The ground-state spin of Fe₈ as a closed ladder of 4 rungs with crossed diagonals

All 8 sites are Fe³⁺ (s = 5/2). H = Σ J Sᵢ·Sⱼ over 20 bonds (model values, cm⁻¹):
J = 50 on 1–6, 1–8, 3–6, 3–8
J = 20 on 1–2, 1–4, 2–3, 3–4, 5–6, 5–8, 6–7, 7–8
J = 10 on 1–5, 2–5, 2–6, 2–7, 3–7, 4–5, 4–7, 4–8
Without diagonalizing, which total spin from 0 to 20 has the least energy E(S)? M is the total Sᶻ.

Bounds are rounded outwards (lower ones down, upper ones up). Differences and the percentage come from the printed bounds.

Lieb–Mattis fails on the loop 1–2–5–1, with its 3 antiferromagnetic bonds. A best collinear state turns 2, 4, 6, 8 down and frustrates 1–5, 2–6, 3–7, 4–8, for an energy −2750 + 2×250 = −2250 and |M| = 0.

S(A) sums the spins on the sites A, and a ⊗ b → c gives the sizes of two spins and of their sum. In a coupled state Sᵢ acts as gᵢS(A) (projection theorem), with g = 1 at first. Joining A to B adds the energy K times the product S(A)·S(B), where K = Σ J gᵢgⱼ over the bonds between them:
  Align S(1,3,5,7) to 10: g = 1/4, inner bonds 2×10×6.25 = 125.
  Align S(2,4,6,8) to 10: g = 1/4, inner bonds 2×10×6.25 = 125.
  S(1,3,5,7) with S(2,4,6,8), 10 ⊗ 10 → 0: product (0 − 110 − 110)/2 = −110, K = 8×20×(1/4)×(1/4) + 4×50×(1/4)×(1/4) + 4×10×(1/4)×(1/4) = 25, energy −2750.
So min E ≤ 2×125 − 2750 = −2500, with S = 0. A matrix-product state certifies E(0) ≤ −2507. Any sector with a lower bound above that is out.

Split H − 40M into solvable pieces, whose minima add up to a lower bound. M′ is a piece's own M:
  2.5 S(1,2,5,6)² − 10M′ is least at spin 1: 2.5×2 − 10×1 = −5; likewise S(1,4,5,8)², S(2,3,6,7)² and S(3,4,7,8)²
  10 S(1,3)·S(2,6,8) is least at 5 ⊗ 15/2 → 5/2: 10×(−42.5) = −425; likewise S(1,3)·S(4,6,8), S(6,8)·S(1,3,5) and S(6,8)·S(1,3,7)
  5 S(1,3,5,7)·S(2,4,6,8) − 20M′ is least at 10 ⊗ 10 → 3: 5×(−104) − 20×3 = −580
Bonds in several pieces get their full J: 10 + 2×5 = 20 on 1–2; 2×5 = 10 on 1–5, 2–5; 4×10 + 2×5 = 50 on 1–6 (and bonds equivalent by symmetry). The pieces' fields total 20 + 2×10 = 40 on every site. Subtract the squares' s(s+1) terms, 350. The sum is −4×5 − 4×425 − 580 − 350 = −2650, so at M = S, E(S) ≥ −2650 + 40S. That reaches −2507 at S ≈ 3.58, and excludes S ≥ 4.

A moment bound minimizes ⟨H⟩ requiring only ⟨O†O⟩ ≥ 0 for spin polynomials O of a given degree (at degree 3, scalars and vectors on connected sites), and that S² acts as S(S+1) in the moments used. Optimality adds two facts about a sector's lowest state: ⟨[H, Sᵢ·Sⱼ×Sₖ]⟩ = 0, and ⟨[O, [H, O]]⟩ ≥ 0 for O = Σ c Sᵢ·Sⱼ. Certified bounds on E(S) (costs are for S = 0), with a dash where one wasn't run:
S | multiplets | degree 1 (7 moments, <0.1 s) ≥ | degree 2 (78, <0.1 s) ≥ | + optimality (78, <0.1 s) ≥ | + degree 3 (593, 6 s) ≥ | trial ≤
0 | 2666 | −3150.1 | −2507.4 | −2507.3 | −2507.1 | −2507.0
1 | 7700 | −3133.0 | −2491.0 | −2491.0 | −2490.6 | −2490.5
2 | 11,900 | −3098.9 | −2458.2 | – | – | –
3 | 14,875 | −3047.4 | −2408.7 | – | – | –
The spins not listed are already excluded.

Degree 1 removes none; degree 2 removes S = 1, 2 and 3. E(0) is enclosed to 0.1 cm⁻¹ (0.0040% of 2507). So the ground state has S = 0, as the collinear state suggests. The lowest level of another spin lies between −2490.6 + 2507 = 16.4 and −2490.5 + 2507.1 = 16.6 cm⁻¹ higher.

Uncertified, symmetrized ⟨Sᵢ·Sⱼ⟩ at S = 0 in the last relaxation (trial state in brackets), for one bond of each symmetry class: −6.67 (−6.67) on 1–2, 6.20 (6.20) on 1–5, −7.03 (−7.03) on 1–6, −7.03 (−7.03) on 2–5.